Raising a lower bound with T1 and T2 operators, a few at a time: 8 electrons in 6 orbitals of methanesulfenic acid with its S–O bond stretched to 2.65 Å

Methanesulfenic acid (CH₄OS, SMILES CSO), with its S–O bond stretched from 1.66 to 2.65 Å. Bond lengths in Å: C–S 1.82. We keep 8 electrons in 6 localized RHF/cc-pVDZ orbitals, and freeze the other 26. Filled in the mean field: 1 = sp(O), 2 = σ(C–S), 3 = σ(S–O), 4 = p(S). Empty: 5 = σ*(S–O), 6 = σ*(C–S).

Let a_p and b_p remove an up and a down electron from orbital p, and E_pq = a_p†a_q + b_p†b_q. Then H = Σ h_pq E_pq + ½ Σ (pq|rs) (E_pq E_rs − δ_qr E_ps) is defined by these rounded integrals, with h_pq = h_qp and (pq|rs) = (qp|rs) = (rs|pq). Any others are set to zero. That can drop small repulsion integrals, apart from their mean field, which we add to h. With that and the rounding, this H is only a model of the active space. Energies are in millihartree.
h11 = −3485, h22 = −2975, h33 = −2895, h44 = −2584, h55 = −2765, h66 = −2164, h12 = −1, h13 = −146, h14 = 9, h15 = 93, h16 = −2, h23 = −37, h24 = 4, h25 = −32, h26 = 212, h34 = 5, h35 = 160, h36 = −1, h45 = 3, h56 = 57
(11|11) = 884, (11|22) = 179, (11|33) = 515, (11|44) = 190, (11|55) = 426, (11|66) = 176, (22|22) = 612, (22|33) = 262, (22|44) = 397, (22|55) = 318, (22|66) = 521, (33|33) = 467, (33|44) = 282, (33|55) = 418, (33|66) = 250, (44|44) = 478, (44|55) = 343, (44|66) = 368, (55|55) = 421, (55|66) = 303, (66|66) = 502
(13|13) = 64, (15|15) = 49, (23|23) = 8, (24|24) = 26, (25|25) = 13, (26|26) = 126, (34|34) = 10, (35|35) = 179, (36|36) = 7, (45|45) = 17, (46|46) = 19, (56|56) = 14
(11|13) = −7, (11|15) = 9, (11|16) = −2, (11|23) = 7, (11|24) = −2, (11|25) = 7, (11|26) = −16, (11|34) = −3, (11|35) = −244, (11|36) = 16, (11|45) = −2, (11|56) = −20, (22|12) = −2, (22|13) = 10, (22|15) = −15, (22|16) = 2, (22|23) = −5, (22|26) = 25, (22|35) = 95, (22|36) = −15, (22|56) = 4, (33|13) = 26, (33|15) = −20, (33|23) = 9, (33|25) = 9, (33|26) = −39, (33|35) = −107, (33|36) = 6, (33|56) = −14, (44|13) = 12, (44|15) = −17, (44|23) = 2, (44|26) = −77, (44|35) = 105, (44|36) = −5, (44|56) = 6, (55|13) = 16, (55|15) = −17, (55|23) = 5, (55|25) = 3, (55|26) = −54, (55|35) = −32, (55|36) = 4, (55|56) = −5, (66|13) = 10, (66|15) = −14, (66|23) = −5, (66|26) = 50, (66|35) = 85, (66|36) = −14, (66|56) = 6
(13|15) = −56, (13|16) = 4, (13|26) = −2, (15|16) = −3, (15|26) = 4, (15|35) = −4, (23|25) = 10, (23|26) = −7, (23|36) = −6, (23|56) = −9, (24|46) = −19, (25|36) = −8, (25|56) = −12, (26|35) = −28, (26|36) = −4, (34|45) = 13, (35|36) = −12, (35|56) = 10, (36|56) = 8

E₀ is the lowest energy of this finite-basis H for 8 electrons with total spin 0. ⟨H⟩ is linear in the moments γ_pq = ⟨E_pq⟩ and Γ(pq|rs) = ⟨E_pq E_rs⟩ − δ_qr γ_ps, the spin-free one- and two-electron reduced density matrices (RDMs). As H is real, we can take the state to be real, with γ_pq = γ_qp and Γ(pq|rs) = Γ(rs|pq) = Γ(qp|sr). Minimizing ⟨H⟩ over all values of the moments that meet a chosen set of necessary conditions is a semidefinite program, and gives a lower bound (the variational 2-RDM method, or bootstrap).

Our operators are the excitations E_pq, the triplet excitations M_pq = √6 b_p†a_q, the singlet pairs S_pq = b_q a_p + b_p a_q, the triplet pairs T_pq = √6 a_q a_p, the hole pairs S† and T†, and c_p = √2 a_p and c†. The square roots only clear fractions. Averaging a state over all directions of its spin leaves γ and Γ unchanged, so we always do so, for trial states too. Then γ and Γ determine the averages of our operators' products, through ⟨a_p†a_q⟩ = γ_pq/2, ⟨a_p†b_r†b_s a_q⟩ = [2Γ(pq|rs) + Γ(ps|rq)]/6 and ⟨a_p†a_r†a_s a_q⟩ = [Γ(pq|rs) − Γ(ps|rq)]/6, and the same with a and b exchanged.

The N-representability conditions that we impose are:
- Sum rules, two for the number of electrons and one for the total spin: Σ γ_pp = 8, Σ_r Γ(pq|rr) = 7γ_pq and Σ_r Γ(pr|rq) = −2γ_pq.
- The square O†O has ⟨O†O⟩ ≥ 0 for every real combination O of the operators in a chosen basis, so that their moment matrix ⟨A†B⟩ is positive semidefinite. It has a block for each type of operator, and the constant 1 counts as type E. Complete blocks give the P (S, T), Q (S†, T†) and G (E, M) conditions.

For a cubic operator O, the three-body terms cancel in the anticommutator {O†, O} = O†O + OO†, which we take as its square. So ⟨{O†, O}⟩ ≥ 0 is one more condition on the same moments (Erdahl). Cubic operators in the basis get blocks of their own, with entries ⟨{A†, B}⟩. The blocks Ec and Ma hold the products E_pq c_r (spin 1/2) and M_pq a_r (spin 3/2), and if complete they give the T2 condition. Sc and Ta hold S_pq c_r (spin 1/2) and T_pq a_r (spin 3/2), and give T1. Not all are independent, as S_pq c_r + S_qr c_p + S_rp c_q = 0. As in the T2′ condition, block Ec can also take linear operators L′ and L″, through ⟨(O + L′)†(O + L′) + (O + L″)(O + L″)†⟩ ≥ 0.

This H is small enough to diagonalize, so we do that first. To make a trial state, we take the main kets of the exact lowest state, and optimize and round their amplitudes. This trial state, which we don't normalize, gives an upper bound. In its kets, pq creates the singlet pair a_p†b_q† + a_q†b_p†, and pp creates a_p†b_p†.
ψ = 1000|11 22 33 44⟩ − 479|11 22 44 55⟩ + 98|11 22 35 44⟩ − 92|11 33 44 66⟩ − 54|13 22 44 55⟩ + 45|11 44 55 66⟩ + 36|11 22 44 56⟩ − 29|15 22 33 44⟩ − 23|22 33 44 55⟩ − 22|11 23 44 56⟩ − 21|11 22 33 55⟩ − 17|11 22 33 66⟩ + 16|11 22 33 45⟩ − 14|11 22 34 55⟩ + 13|11 26 33 44⟩ − 11|11 26 44 55⟩ − 10|11 23 44 55⟩ − 10|11 35 44 66⟩ + 8|11 22 55 66⟩ − 6|11 22 36 44⟩ − 5|11 23 44 66⟩ − 5|11 33 44 55⟩ + 5|13 44 55 66⟩ − 4|11 22 44 66⟩ − 4|11 36 44 55⟩ + 4|13 22 44 56⟩ + 3|11 25 44 66⟩ + 3|15 33 44 66⟩ − 2|11 22 35 66⟩ + 2|12 33 44 56⟩ − 2|13 26 44 55⟩ − 2|15 26 33 44⟩ + 2|16 22 33 44⟩ + 2|33 44 55 66⟩ − |11 33 45 66⟩ + |11 34 55 66⟩ + |22 33 44 56⟩ − |26 33 44 55⟩
Its energy is U ≈ −14455.588, and its correlation energy, counted from its first ket, is 103. The orbitals hold 1.99, 1.98, 1.61, 2.00, 0.40 and 0.02 electrons. By the gap we mean U minus the lower bound, and by a gain or loss a rise or fall of the lower bound. We also use E₀ to judge our progress and decide when to stop.

We start with every linear and quadratic operator in the basis. The bound is then −14457.332.

At each step we look for single operators or small groups that would rule out the current minimizer, and shortlist them, mainly by cheap estimates that use ψ. We try each candidate by solving again, and keep the one that raises the bound most per operator. Those that we show or work through are picked afterwards: the winner, and a sample that favours large gains and violations. Choices are made before rounding, and ties or very near ties are broken arbitrarily. Gains, losses and computed bounds follow from the rounded gaps, so a very small gain or loss shows as zero. Moments, matrix entries, weights and other diagnostics are each rounded from unrounded values, so they can disagree in the last digits, or show as zero when small. Numbers are computed in floating point unless they are called proved. Proved bounds are rounded outwards, and the windows between them come from the printed numbers, as do percentages. By the minimizer we mean the optimal moments, taken near their analytic centre if they aren't unique.

In tables, O combines the new operators, and perhaps some already in the basis, so that its square has a negative average at the minimizer.

Steps 1 and 2, showing only what we keep:
step | gap | add | O | ⟨{O†, O}⟩ | in ψ | gain
1 | 1.744 | M53a6, M62a5, M62a6 | M62a6 + 0.1 M53a6 + 0.1 M62a5 | −0.0067 | 0.0057 | 0.328
2 | 1.416 | M22a6, M32a5 | M22a6 + 0.1 M32a5 | −0.0042 | 0.0049 | 0.263

The dual solution is a certificate: it writes ⟨H⟩ as the bound plus nonnegative terms, such as weighted squares. A term's slack is its value in ψ, so the slacks add up to the gap and show where the bound, or ψ, falls short. In a tight certificate, an operator's square can therefore have a large weight only if the operator nearly annihilates ψ. A certificate's split into squares isn't unique, so squares that we quote in different places can come from different splits.

Step 3. The gap is 1.153. We try 30 candidates, and show 7.
Slack in each block or other part of the certificate, leaving out any that rounds to zero: E 0.39, M 0.05, S 0.12, S† 0.24, T† 0.04, Ma 0.31.
Terms with most slack, taking at most one from each block: the square of M62a6 − 0.91 M22a6 + 0.07 M53a6 − 0.06 M32a5 + … with weight 65 has 0.28; the square of E22 + 0.93 E66 − 0.85 E11 + 1.12 + … with weight 75 has 0.22.
The off-diagonal moments that lower the minimizer's energy most, relative to ψ, are Γ(11|35) = 0.1614 (0.1593 in ψ; coefficient −488 in ⟨H⟩, counting every term with this moment), Γ(26|35) = 0.048 (0.032 in ψ; coefficient −56 in ⟨H⟩) and Γ(35|53) = 0.002 (0.006 in ψ; coefficient 179 in ⟨H⟩).
Gains from some candidates: M25a6 → 0.037; M35a6 → 0.034; M43a5 → 0.002; M43a6 → 0.005; M52a6 → 0.025; M62a3 → 0.017; M63a6 → 0.004.
A larger group can help where its members can't. So when progress is slow, we may also add many of a block's operators at once, and repeatedly drop those that the certificate needs least. Of the groups along the way that are small enough for one step (never over 14) and keep over 15% of the gain that the pruning starts with, we take the one that gains most per operator. Blocks that are hardly violated or lack fewer than four operators are left out. A dash means that the operators added gain too little to be worth pruning, or that pruning left no such group. In blocks Ec, Ma and Sc the pruning starts from only 64 of the missing operators.
block | lowest eigenvalue if complete | missing operators | gain from all | group left by pruning | its gain | per operator
Ec | −0.016 | 228 | 1.109 | – | – | –
Ma | −0.014 | 85 | 0.939 | M22a5, M23a6, M25a6, M32a6, M33a5, M51a3, M53a5, M62a3, M65a6 | 0.534 | 0.059
Sc | −0.014 | 90 | 0.766 | S44c2, S66c2 | 0.146 | 0.073
We keep S44c2 and S66c2.

Steps 4 to 11, showing only what we keep:
step | gap | add | O | ⟨{O†, O}⟩ | in ψ | gain
4 | 1.007 | S66c3 | S66c2 + 0.03 S66c3 + 0.02 S44c2 | −0.0015 | 0.0010 | 0.061
5 | 0.946 | M35a6 | M62a6 + 0.26 M53a6 − 0.1 M35a6 + 0.07 M62a5 | −0.0013 | 0.0016 | 0.071
6 | 0.875 | M25a6 | M62a6 + 0.17 M53a6 + 0.08 M62a5 − 0.055 M35a6 + 0.01 M25a6 | −0.00070 | 0.0010 | 0.064
7 | 0.811 | M22a5, M52a6, M63a6 | M52a6 + 0.5 M22a5 − 0.5 M63a6 + 0.1 M62a5 − 0.03 M25a6 | −0.0083 | 0.0079 | 0.143
8 | 0.668 | M65a6 | M65a6 − 0.9 M63a6 + 0.06 M62a5 − 0.05 M53a6 − 0.03 M25a6 | −0.0050 | 0.0026 | 0.033
9 | 0.635 | M22a3 | M22a3 − 0.7 M22a5 + 0.6 M52a6 | −0.0026 | 0.0014 | 0.039
10 | 0.596 | M15a6 | M52a6 − 0.17 M62a6 − 0.164 M53a6 + 0.086 M35a6 − 0.01 M15a6 − 0.01 M25a6 | −0.000064 | 0.0019 | 0.023
11 | 0.573 | S22c3 | S66c2 + 0.02 S44c2 + 0.02 S66c3 + 0.01 S22c3 | −0.00047 | 0.00054 | 0.023

If a square averages to −v at the minimizer, forcing it up to zero should raise the bound by about kv²/2, where k is its stiffness. A new operator often gains more than that, since it allows other squares too. One extra solve gives the stiffness of every square: 1/k = gᵀ(∇²Φ)⁻¹g, where g is the gradient of that average with respect to the independent moments, and Φ = −μ Σ log det is the interior-point solver's barrier, summed over the blocks and scalar inequalities, at the central path's point with μ = gap/200.

Step 12. The gap is 0.550. We try 38 candidates, and show 7.
Slack by part: E 0.18, M 0.09, S 0.01, S† 0.11, T† 0.04, Ma 0.09, Sc 0.03.
Terms with most slack: the square of E11 − E13 − 0.89 E35 − 2.86 + … with weight 55 has 0.10; the square of M62a6 − 0.51 M22a6 − 0.39 M22a3 + 0.34 M22a5 + … with weight 42 has 0.044; the square of S44† + 0.77 S22† + 0.27 S35† + 0.18 S11† + … with weight 35 has 0.042.
add | lowest eigenvector of the enlarged matrix | eigenvalue −v | eigenvector's square in ψ | k | kv²/2 | gain
M23a6 | 0.8 M22a5 − 0.5 M52a6 − 0.3 M22a3 − 0.03 M23a6 + … | −0.00057 | 0.00087 | 41000 | 0.007 | 0.015
M41a6 | 0.7 M62a6 + 0.4 M22a5 − 0.3 M22a6 + 0.09 M41a6 + … | −0.00019 | 0.00066 | 160000 | 0.003 | 0.007
M52a5 | 0.8 M52a6 + 0.5 M52a5 − 0.2 M53a6 − 0.1 M22a5 + … | −0.0015 | 0.0020 | 3300 | 0.004 | 0.009
M55a6 | 0.6 M65a6 + 0.5 M55a6 − 0.4 M63a6 + 0.3 M22a5 + … | −0.0014 | 0.00077 | 3000 | 0.003 | 0.006
M61a6 | 0.7 M63a6 − 0.6 M22a5 − 0.2 M65a6 − 0.1 M61a6 + … | −0.00026 | 0.00032 | 250000 | 0.008 | 0.015
S22c6 | S66c2 − 0.1 S22c6 + … | −0.00027 | 0.00054 | 230000 | 0.008 | 0.013
S25c3 | S66c2 − 0.1 S25c3 + … | −0.00040 | 0.00057 | 85000 | 0.007 | 0.014
We keep M23a6, which takes two electrons from σ(S–O) and σ*(C–S) and puts one into σ(C–S).

Step 13. The gap is 0.535. We try 29 candidates, and show 9.
The minimizer has γ66 = 0.0229 (0.0218 in ψ). For A = S66c2, B = S44c2, C = S66c3 and D = S55c2,
⟨{A†, A}⟩ = 8 − 4γ22 − 8γ66 + 4Γ(22|66) + 4Γ(66|66) = 0.004399
⟨{A†, B}⟩ = 4Γ(46|46) = −0.1671, ⟨{B†, B}⟩ = 8 − 4γ22 − 8γ44 + 4Γ(22|44) + 4Γ(44|44) = 7.90
⟨{A†, C}⟩ = −4γ23 + 4Γ(23|66) = −0.0293, ⟨{B†, C}⟩ = 0, ⟨{C†, C}⟩ = 8 − 4γ33 − 8γ66 + 4Γ(33|66) + 4Γ(66|66) = 1.58
⟨{A†, D}⟩ = 4Γ(56|56) = 0.0294, ⟨{B†, D}⟩ = 4Γ(45|45) = −0.202, ⟨{C†, D}⟩ = 0, ⟨{D†, D}⟩ = 8 − 4γ22 − 8γ55 + 4Γ(22|55) + 4Γ(55|55) = 1.55
So O = A + 0.02B + 0.02C − 0.016D has ⟨{O†, O}⟩ = −0.000080, against 0.00064 in ψ.
Adding S55c2 would give the enlarged matrix the lowest eigenvalue −0.00039, whose eigenvector's square has stiffness 64000, which suggests a gain of 0.005. It gains 0.012.
Other candidates:
add | eigenvector | −v | in ψ | k | kv²/2 | gain
M21a2 | 0.7 M22a5 − 0.6 M63a6 − 0.3 M22a3 − 0.2 M21a2 + … | −0.00016 | 0.00048 | 230000 | 0.003 | 0.008
M23a5 | M23a5 + 0.2 M22a6 + 0.2 M22a3 + 0.1 M22a5 + … | −0.0015 | 0.00043 | 3000 | 0.003 | 0.006
M43a6 | 0.8 M62a6 + 0.4 M22a5 − 0.3 M22a6 − 0.014 M43a6 + … | −0.00019 | 0.00074 | 140000 | 0.003 | 0.007
M52a3 | 0.8 M22a5 − 0.3 M22a6 − 0.3 M63a6 + 0.06 M52a3 + … | −0.00049 | 0.00050 | 66000 | 0.008 | 0.018
M52a5 | 0.8 M52a6 + 0.5 M52a5 − 0.2 M53a6 − 0.2 M22a5 + … | −0.0014 | 0.0019 | 3700 | 0.004 | 0.009
M62a3 | 0.8 M22a5 − 0.4 M52a6 + 0.3 M22a6 + 0.022 M62a3 + … | −0.00088 | 0.00047 | 32000 | 0.012 | 0.021
M63a5 | 0.8 M63a6 − 0.5 M22a5 − 0.3 M65a6 + 0.1 M63a5 + … | −0.00035 | 0.00053 | 55000 | 0.003 | 0.011
S22c6 | S66c2 − 0.1 S22c6 + … | −0.00028 | 0.00054 | 220000 | 0.009 | 0.013
We keep M62a3, which takes two electrons from σ(C–S) and σ(S–O) and puts one into σ*(C–S). To see why M22a5 and M62a3 go together, note that M22a5|11 23 44 56⟩ = M62a3|11 22 33 44⟩. These kets have amplitudes −22 and 1000 in ψ, so they cancel in M22a5 + 0.022 M62a3. Its square averages to 0.0045 in ψ, against 0.0067 for M22a5 alone.

Step 14. The gap is 0.514. We try 29 candidates, and show 9.
The minimizer has γ66 = 0.0229 (0.0218 in ψ) and Γ(22|56) = −0.0593 (−0.0569 in ψ; coefficient 8 in ⟨H⟩). For A = S66c2, B = S25c6, C = S44c2 and D = S22c3,
⟨{A†, A}⟩ = 8 − 4γ22 − 8γ66 + 4Γ(22|66) + 4Γ(66|66) = 0.00442
⟨{A†, B}⟩ = 2γ56 − 2Γ(22|56) − 2Γ(25|62) − 2Γ(56|66) = 0.00160, ⟨{B†, B}⟩ = 4 − 2γ22 − 2γ55 − 2γ66 + 2Γ(22|55) + Γ(22|66) + 2Γ(25|52) + Γ(55|66) = 0.00566
⟨{A†, C}⟩ = 4Γ(46|46) = −0.1694, ⟨{B†, C}⟩ = −2Γ(45|46) = 0.0032, ⟨{C†, C}⟩ = 8 − 4γ22 − 8γ44 + 4Γ(22|44) + 4Γ(44|44) = 7.90
⟨{A†, D}⟩ = −4Γ(26|36) = −0.0269, ⟨{B†, D}⟩ = 2Γ(25|36) = 0.080, ⟨{C†, D}⟩ = −4Γ(24|34) = 0.00, ⟨{D†, D}⟩ = 8 − 8γ22 − 4γ33 + 4Γ(22|22) + 4Γ(22|33) = 6.39
So O = A − 0.4B + 0.02C + 0.01D has ⟨{O†, O}⟩ = −0.00016, against 0.00066 in ψ.
Adding S25c6 would give eigenvalue −0.00039 and stiffness 61000, so we expect 0.005. It gains 0.011.
Other candidates:
add | eigenvector | −v | in ψ | k | kv²/2 | gain
M13a6 | 0.8 M62a6 − 0.4 M22a6 − 0.2 M22a3 + 0.012 M13a6 + … | −0.00016 | 0.00056 | 300000 | 0.004 | 0.007
M33a5 | 0.8 M22a5 − 0.3 M65a6 + 0.3 M22a6 − 0.08 M33a5 + … | −0.00010 | 0.00032 | 440000 | 0.002 | 0.005
M52a5 | 0.8 M52a6 + 0.5 M52a5 − 0.2 M53a6 + 0.2 M65a6 + … | −0.0016 | 0.0018 | 4100 | 0.005 | 0.013
M55a6 | 0.7 M65a6 + 0.6 M55a6 − 0.3 M63a6 − 0.1 M53a6 + … | −0.0019 | 0.00093 | 3000 | 0.005 | 0.010
M61a6 | 0.9 M63a6 − 0.3 M65a6 − 0.2 M61a6 + 0.08 M62a6 + … | −0.00048 | 0.00040 | 100000 | 0.012 | 0.019
M63a5 | 0.9 M63a6 − 0.3 M65a6 + 0.2 M63a5 − 0.07 M52a6 + … | −0.00073 | 0.00061 | 26000 | 0.007 | 0.016
S22c6, S56c3 | S66c2 − 0.2 S22c6 − 0.1 S56c3 + 0.03 S66c3 + … | −0.00061 | 0.00055 | 120000 | 0.022 | 0.026
S36c2 | 0.9 S66c2 − 0.3 S36c2 + … | −0.00059 | 0.00076 | 7700 | 0.001 | 0.004
We keep M61a6, which takes two electrons from sp(O) and σ*(C–S) and puts one into σ*(C–S).

Step 15. The gap is 0.495. We try 43 candidates, and show 7.
Gains from some candidates: M32a6 → 0.006; M33a6 → 0.007; M55a6 → 0.011; M61a2 → 0.014; S22c6 → 0.014; S22c6, S33c6 and S35c6 → 0.038; S22c6 and S56c3 → 0.025.
We again add many operators at once and prune them. In blocks Ec, Ma and Sc the pruning starts from only 64 of the missing operators.
block | lowest eigenvalue if complete | missing operators | gain from all | group left by pruning | its gain | per operator
Ec | −0.0093 | 228 | 0.451 | – | – | –
Ma | −0.0065 | 74 | 0.323 | M13a5, M13a6, M21a6, M44a5, M51a3, M53a5, M61a2 | 0.099 | 0.014
Sc | −0.0068 | 86 | 0.268 | S22c5, S22c6, S33c1, S33c2, S33c5, S33c6, S35c1, S35c6, S44c3, S44c6, S55c1, S55c3 | 0.133 | 0.011
We keep M13a5, M13a6, M21a6, M44a5, M51a3, M53a5 and M61a2.

Step 16. The gap is 0.396. We try 30 candidates, and show 8.
Terms with most slack: the square of E13 + 0.85 E35 − 0.83 E11 + 2.32 + … with weight 57 has 0.07; the square of M22a5 − 0.79 M22a3 + 0.59 M65a6 + 0.55 M62a6 + … with weight 23 has 0.032.
The minimizer has γ56 = −0.0294 (−0.0280 in ψ; coefficient 114 in ⟨H⟩) and Γ(66|66) = 0.0182 (0.0176 in ψ). For A = M65a6, B = M55a6, C = M53a6 and D = M25a6,
⟨{A†, A}⟩ = 3γ66 − Γ(55|66) − 2Γ(56|65) − 3Γ(66|66) = 0.00230
⟨{A†, B}⟩ = 3γ56 − 3Γ(55|56) − 3Γ(56|66) = −0.00660, ⟨{B†, B}⟩ = 3γ55 − 3Γ(55|55) − Γ(55|66) − 2Γ(56|65) = 0.0525
⟨{A†, C}⟩ = −3Γ(35|65) = −0.0137, ⟨{B†, C}⟩ = −3Γ(35|55) + Γ(35|66) − Γ(36|65) = 0.2314, ⟨{C†, C}⟩ = 3γ55 − 2Γ(33|55) + Γ(33|66) − Γ(35|53) − Γ(36|63) − 2Γ(55|66) − Γ(56|65) = 1.137
⟨{A†, D}⟩ = 3γ26 − Γ(25|56) − 2Γ(26|55) − 3Γ(26|66) = 0.058, ⟨{B†, D}⟩ = 3γ25 − 3Γ(25|55) − 2Γ(25|66) − Γ(26|65) = −0.008, ⟨{C†, D}⟩ = −3Γ(25|35) = −0.05, ⟨{D†, D}⟩ = 3γ22 − 2Γ(22|55) − 2Γ(22|66) − Γ(25|52) − Γ(26|62) + Γ(55|66) − Γ(56|65) = 4.76
So O = A + 0.6B − 0.1C − 0.01D has ⟨{O†, O}⟩ = −0.0011, against 0.0017 in ψ.
Adding M55a6 would give eigenvalue −0.0024 and stiffness 3800, so we expect 0.011. It gains 0.029.
Gains from other candidates: M32a6 → 0.010; M33a6 and M55a6 → 0.036; M43a6 → 0.014; M52a5 → 0.018; M63a4 → 0.010; S22c6 → 0.016; S33c6 and S56c3 → 0.023.
We keep M55a6, which takes two electrons from σ*(S–O) and σ*(C–S) and puts one into σ*(S–O). The new certificate has M55a6 in the square of M22a5 + 0.66 M65a6 − 0.39 M22a3 + 0.22 M55a6 + …, with weight 41, and its cross terms with M55a6 supply 36 of the coefficient 114 of γ56 in ⟨H⟩.

Step 17. The gap is 0.367. We try 30 candidates, and show 12.
The minimizer has γ66 = 0.0228 (0.0218 in ψ). For A = S66c2, B = S22c6, C = S44c2 and D = S66c3,
⟨{A†, A}⟩ = 8 − 4γ22 − 8γ66 + 4Γ(22|66) + 4Γ(66|66) = 0.00398
⟨{A†, B}⟩ = 4γ26 − 4Γ(22|26) − 4Γ(26|66) = 0.00276, ⟨{B†, B}⟩ = 8 − 8γ22 − 4γ66 + 4Γ(22|22) + 4Γ(22|66) = 0.0120
⟨{A†, C}⟩ = 4Γ(46|46) = −0.1582, ⟨{B†, C}⟩ = −4Γ(24|64) = −0.003, ⟨{C†, C}⟩ = 8 − 4γ22 − 8γ44 + 4Γ(22|44) + 4Γ(44|44) = 7.90
⟨{A†, D}⟩ = −4γ23 + 4Γ(23|66) = −0.0280, ⟨{B†, D}⟩ = −4Γ(23|26) = −0.010, ⟨{C†, D}⟩ = 0, ⟨{D†, D}⟩ = 8 − 4γ33 − 8γ66 + 4Γ(33|66) + 4Γ(66|66) = 1.58
So O = A − 0.2B + 0.02C + 0.02D has ⟨{O†, O}⟩ = −0.00020, against 0.00084 in ψ.
Adding S22c6 would give eigenvalue −0.00045 and stiffness 170000, so we expect 0.017. It gains 0.018.
Gains from other candidates: M12a6 → 0.005; M32a6 → 0.008; M33a6 → 0.007; M33a6 and M43a6 → 0.033; M41a4 → 0.006; M45a6 → 0.015; M52a3 → 0.015; S22c5 → 0.006; S22c6 and S55c2 → 0.028; S23c6 → 0.005; S36c5 → 0.003.
We keep S22c6, which takes three electrons from σ(C–S) and σ*(C–S). Since S22c6 takes an electron from the nearly empty σ*(C–S), and its adjoint puts an electron into the nearly full σ(C–S), both nearly annihilate ψ, and its square averages to only 0.011 there. The new certificate has S22c6 in the square of S66c2 − 0.16 S22c6 + …, with weight 49, and its cross terms with S22c6 supply 60 of the coefficient 100 of Γ(26|66) in ⟨H⟩.

Step 18. The gap is 0.349. We try 31 candidates, and show 9.
Slack by part: E 0.101, M 0.052, S 0.014, S† 0.073, T† 0.005, Ma 0.081, Sc 0.023.
add | eigenvector | −v | in ψ | k | kv²/2 | gain
M12a6 | 0.7 M13a5 + 0.6 M21a6 − 0.3 M12a6 + 0.2 M22a5 + … | −0.00022 | 0.00058 | 150000 | 0.004 | 0.006
M31a5 | 0.6 M21a6 + 0.5 M13a5 + 0.3 M63a6 − 0.08 M31a5 + … | −0.000083 | 0.00032 | 570000 | 0.002 | 0.003
M32a6 | 0.7 M32a6 + 0.5 M62a6 + 0.3 M63a6 + 0.2 M22a3 + … | −0.0012 | 0.00040 | 7700 | 0.006 | 0.008
M43a6 | 0.6 M62a6 − 0.4 M22a6 + 0.4 M65a6 − 0.017 M43a6 + … | −0.00024 | 0.00059 | 69000 | 0.002 | 0.005
M45a6 | 0.9 M55a6 − 0.2 M53a6 + 0.2 M63a6 − 0.03 M45a6 + … | −0.0017 | 0.0014 | 3700 | 0.005 | 0.016
S36c2 | 0.9 S66c2 − 0.3 S36c2 − 0.09 S22c6 + … | −0.00041 | 0.00076 | 9700 | 0.001 | 0.002
S36c5, S56c3 | S66c2 − 0.2 S56c3 + 0.2 S36c5 − 0.1 S22c6 + … | −0.00061 | 0.00028 | 63000 | 0.012 | 0.018
S55c2 | S66c2 − 0.1 S22c6 − 0.015 S55c2 + … | −0.00035 | 0.00036 | 92000 | 0.006 | 0.010
S56c3 | S66c2 − 0.2 S22c6 − 0.1 S56c3 + 0.03 S66c3 + … | −0.00031 | 0.00046 | 280000 | 0.013 | 0.013
We keep M45a6, which takes two electrons from σ*(S–O) and σ*(C–S) and puts one into p(S).

Step 19. The gap is 0.333. We try 29 candidates, and show 8.
add | eigenvector | −v | in ψ | k | kv²/2 | gain
M23a5 | 0.8 M23a5 − 0.5 M22a3 − 0.3 M22a6 + 0.2 M44a5 + … | −0.0012 | 0.00032 | 5300 | 0.004 | 0.005
M32a6 | 0.7 M32a6 + 0.5 M62a6 + 0.3 M63a6 + 0.2 M22a3 + … | −0.0014 | 0.00034 | 8300 | 0.008 | 0.011
M43a6 | 0.5 M62a6 + 0.5 M65a6 − 0.4 M22a6 − 0.013 M43a6 + … | −0.00016 | 0.00048 | 100000 | 0.001 | 0.003
S23c5 | S66c2 − 0.2 S22c6 − 0.06 S23c5 + … | −0.00017 | 0.00047 | 290000 | 0.004 | 0.006
S25c6 | S66c2 − 0.2 S25c6 − 0.1 S22c6 + … | −0.00018 | 0.00039 | 110000 | 0.002 | 0.004
S33c2 | S66c2 − 0.2 S22c6 + 0.007 S33c2 + … | −0.00032 | 0.00042 | 99000 | 0.005 | 0.010
S35c2 | S66c2 − 0.2 S22c6 + 0.07 S35c2 + … | −0.00040 | 0.00047 | 69000 | 0.006 | 0.011
S56c3 | S66c2 − 0.2 S22c6 − 0.1 S56c3 + 0.03 S66c3 + … | −0.00029 | 0.00046 | 310000 | 0.013 | 0.013
We keep S56c3, which takes three electrons from σ(S–O), σ*(S–O) and σ*(C–S).

Step 20. The gap is 0.320. We try 27 candidates, and show 6.
Gains from some candidates: M23a5 → 0.004; M32a6 → 0.009; M52a3 → 0.010; S33c6 → 0.007; S44c6 → 0.004; S55c6 → 0.007.
We again add many operators at once and prune them. In blocks Ec, Ma and Sc the pruning starts from only 64 of the missing operators.
block | lowest eigenvalue if complete | missing operators | gain from all | group left by pruning | its gain | per operator
Ec | −0.0052 | 228 | 0.276 | – | – | –
Ma | −0.0036 | 65 | 0.163 | M32a6, M33a6, M43a6 | 0.032 | 0.011
Sc | −0.0044 | 84 | 0.148 | S22c5, S33c6, S44c6 | 0.028 | 0.0093
We keep M32a6, M33a6 and M43a6.
Along the way we also measured M33a6 and M43a6 together, which would have gained 0.022. That is more per operator than our choice, but we passed them over for gaining too little in all.

Step 21. The gap is 0.288. We try 29 candidates, and show 8.
add | eigenvector | −v | in ψ | k | kv²/2 | gain
M11a2 | 0.5 M33a6 − 0.5 M21a6 − 0.4 M13a5 + 0.08 M11a2 + … | −0.00011 | 0.00042 | 320000 | 0.002 | 0.004
M23a5 | 0.8 M23a5 + 0.4 M22a5 − 0.3 M22a3 + 0.3 M21a6 + … | −0.00091 | 0.00031 | 7300 | 0.003 | 0.004
M43a4 | 0.6 M43a4 + 0.4 M44a5 − 0.3 M22a5 + 0.3 M13a5 + … | −0.00018 | 0.00020 | 110000 | 0.002 | 0.004
M43a5 | 0.5 M63a6 − 0.5 M53a5 + 0.4 M43a5 − 0.3 M65a6 + … | −0.00044 | 0.00065 | 4000 | <0.001 | 0.002
M52a3 | 0.6 M22a5 − 0.5 M22a3 + 0.3 M33a6 + 0.04 M52a3 + … | −0.00028 | 0.00036 | 100000 | 0.004 | 0.009
S33c6 | S66c2 − 0.2 S56c3 − 0.1 S22c6 − 0.018 S33c6 + … | −0.00015 | 0.00021 | 470000 | 0.005 | 0.007
S33c6, S44c6 | S66c2 − 0.2 S56c3 − 0.2 S22c6 + 0.04 S44c6 + … | −0.00024 | 0.00023 | 520000 | 0.015 | 0.012
S55c6 | S66c2 − 0.2 S56c3 − 0.1 S22c6 + 0.008 S55c6 + … | −0.00014 | 0.00023 | 490000 | 0.005 | 0.006
We keep M52a3, which takes two electrons from σ(C–S) and σ(S–O) and puts one into σ*(S–O).

Step 22. The gap is 0.279. We try 34 candidates, and show 8.
Terms with most slack: the square of E26 − 0.83 E13 + 0.7 E11 − 2.25 + … with weight 60 has 0.040; the square of S35† − 0.27 S26† + 0.15 S23† + 0.13 S55† + … with weight 66 has 0.037.
add | eigenvector | −v | in ψ | k | kv²/2 | gain
M23a5 | 0.8 M23a5 − 0.3 M22a5 − 0.2 M22a3 + 0.2 M21a6 + … | −0.00089 | 0.00028 | 5400 | 0.002 | 0.003
M31a6 | 0.7 M33a6 + 0.4 M22a6 − 0.4 M55a6 − 0.1 M31a6 + … | −0.00019 | 0.00050 | 120000 | 0.002 | 0.005
M33a5 | 0.6 M33a5 + 0.5 M53a5 − 0.4 M22a5 − 0.3 M63a6 + … | −0.00018 | 0.00029 | 130000 | 0.002 | 0.005
S33c6 | S66c2 − 0.2 S56c3 − 0.1 S22c6 − 0.017 S33c6 + … | −0.00014 | 0.00020 | 530000 | 0.005 | 0.006
M41a4 | 0.6 M21a6 + 0.5 M13a5 − 0.5 M44a5 + 0.1 M41a4 + … | −0.00014 | 0.00033 | 320000 | 0.003 | 0.006
M44a6 | 0.7 M55a6 + 0.4 M44a6 + 0.4 M62a6 − 0.2 M33a6 + … | −0.00018 | 0.00042 | 140000 | 0.002 | 0.004
S33c6, S35c6 | 0.7 S66c2 + 0.6 S35c6 + 0.1 S56c3 − 0.1 S22c6 + … | −0.00033 | 0.00037 | 52000 | 0.003 | 0.010
S35c2 | S66c2 − 0.1 S22c6 + 0.05 S35c2 − 0.05 S56c3 + … | −0.00017 | 0.00032 | 170000 | 0.002 | 0.005
We keep S33c6, which takes three electrons from σ(S–O) and σ*(C–S).

Step 23. The gap is 0.273. We try 35 candidates, and show 7.
add | eigenvector | −v | in ψ | k | kv²/2 | gain
M23a5 | 0.8 M23a5 − 0.3 M22a5 − 0.3 M22a3 + 0.2 M44a5 + … | −0.00091 | 0.00027 | 4900 | 0.002 | 0.003
M33a5, M34a5, M43a5 | 0.6 M43a5 − 0.5 M53a5 − 0.4 M33a5 + 0.4 M63a6 + … | −0.0012 | 0.0012 | 2700 | 0.002 | 0.010
M41a4 | 0.6 M21a6 + 0.5 M13a5 − 0.5 M44a5 + 0.1 M41a4 + … | −0.00014 | 0.00033 | 320000 | 0.003 | 0.006
M43a5 | 0.5 M53a5 − 0.5 M63a6 − 0.4 M43a5 − 0.3 M22a5 + … | −0.00054 | 0.00076 | 3500 | 0.001 | 0.004
M51a2 | 0.6 M22a5 + 0.5 M33a6 − 0.4 M22a3 + 0.009 M51a2 + … | −0.00020 | 0.00044 | 130000 | 0.003 | 0.005
M51a4 | 0.5 M13a5 − 0.5 M44a5 + 0.5 M21a6 − 0.004 M51a4 + … | −0.000079 | 0.00035 | 570000 | 0.002 | 0.004
S22c5, S44c6 | 0.8 S66c2 − 0.6 S22c6 + 0.1 S44c6 − 0.1 S56c3 + … | −0.00060 | 0.00035 | 47000 | 0.008 | 0.016
We keep S22c5 and S44c6. Note that S22c6|11 22 44 56⟩ = S22c5|11 22 44 55⟩. These kets have amplitudes 36 and −479 in ψ, so they cancel in S22c6 + 0.075 S22c5. Its square averages to 0.0029 in ψ, against 0.011 for S22c6 alone. The new certificate has S22c5 in the square of S66c2 − 0.4 S22c6 − 0.17 S56c3 − 0.021 S22c5 + …, with weight 53, and its cross terms with S22c5 supply 3.5 of the coefficient 8 of Γ(22|56) in ⟨H⟩.

Steps 24 to 29, showing only what we keep:
step | gap | add | O | ⟨{O†, O}⟩ | in ψ | gain
24 | 0.257 | M41a4 | (no short one found with round coefficients and a sizeable violation) | – | – | 0.006
25 | 0.251 | M12a5 | (no short one found with round coefficients and a sizeable violation) | – | – | 0.006
26 | 0.245 | M23a5 | M23a5 − 0.4 M22a3 − 0.4 M22a5 − 0.05 M23a6 − 0.02 M62a3 | −0.00075 | 0.00069 | 0.007
27 | 0.238 | S23c6 | (no short one found with round coefficients and a sizeable violation) | – | – | 0.005
28 | 0.233 | M63a5 | (no short one found with round coefficients and a sizeable violation) | – | – | 0.006
29 | 0.227 | M51a2 | (no short one found with round coefficients and a sizeable violation) | – | – | 0.005

At steps 10, 12, 21 and 24 we also tried adding many operators at once and pruning them, but got no better small group. At step 22 we also tried adding many operators at once and pruning them. Along the way we also measured S22c5 and S44c6 together, which would have gained 0.016. That is more per operator than our choice, but we passed them over for gaining too little in all. With 44 operators added, the bound is −14455.810 and the gap is 0.222. We stop here to keep the program small.

To judge what completing one block would gain, we can add up kv²/2 over the negative eigenvectors that it would have at the last minimizer:
block | lowest eigenvalue | Σ kv²/2 | gain
Ec | −0.0040 | 0.12 | 0.178
Ma | −0.0023 | 0.018 | 0.086
Sc | −0.0035 | 0.041 | 0.080
Ta | 0.0001 | 0 | 0.000
Completing every cubic block would leave a gap of 0.043.

The sum-of-squares certificate for the conditions that we chose, rounded to rational numbers and verified in exact arithmetic, proves E₀ ≥ −14455.810. These are some of its main squares:
weight | operator | slack
85 | S33† + 0.44 S55† − 0.42 S35† + 0.13 S23† + … | 0.001
95 | M22a5 − 0.27 M22a3 + 0.18 M63a6 + 0.12 M44a5 + … | 0.015
39 | M65a6 − 0.67 M63a6 + 0.32 M21a6 + 0.31 M13a5 + … | 0.012
35 | M44a5 − 0.89 M53a5 − 0.46 M63a6 − 0.32 M22a6 + … | 0.004
33 | M21a6 + 0.95 M13a5 + 0.21 M63a6 − 0.18 M32a6 + … | 0.019
10 | M33a6 − 0.74 M55a6 + 0.54 M22a6 − 0.49 M22a3 + … | 0.009
Since M21a6 puts an electron into the nearly full σ(C–S), and its adjoint puts an electron into the nearly full sp(O), both nearly annihilate ψ, and its square averages to only 0.073 there.

With the trial state, we have proved −14455.810 ≤ E₀ ≤ −14455.588, a window of 0.222, or 0.22% of ψ's correlation energy. Our earlier diagonalization gave E₀ ≈ −14455.626, so the lower bound is off by 0.184 and the upper by 0.038.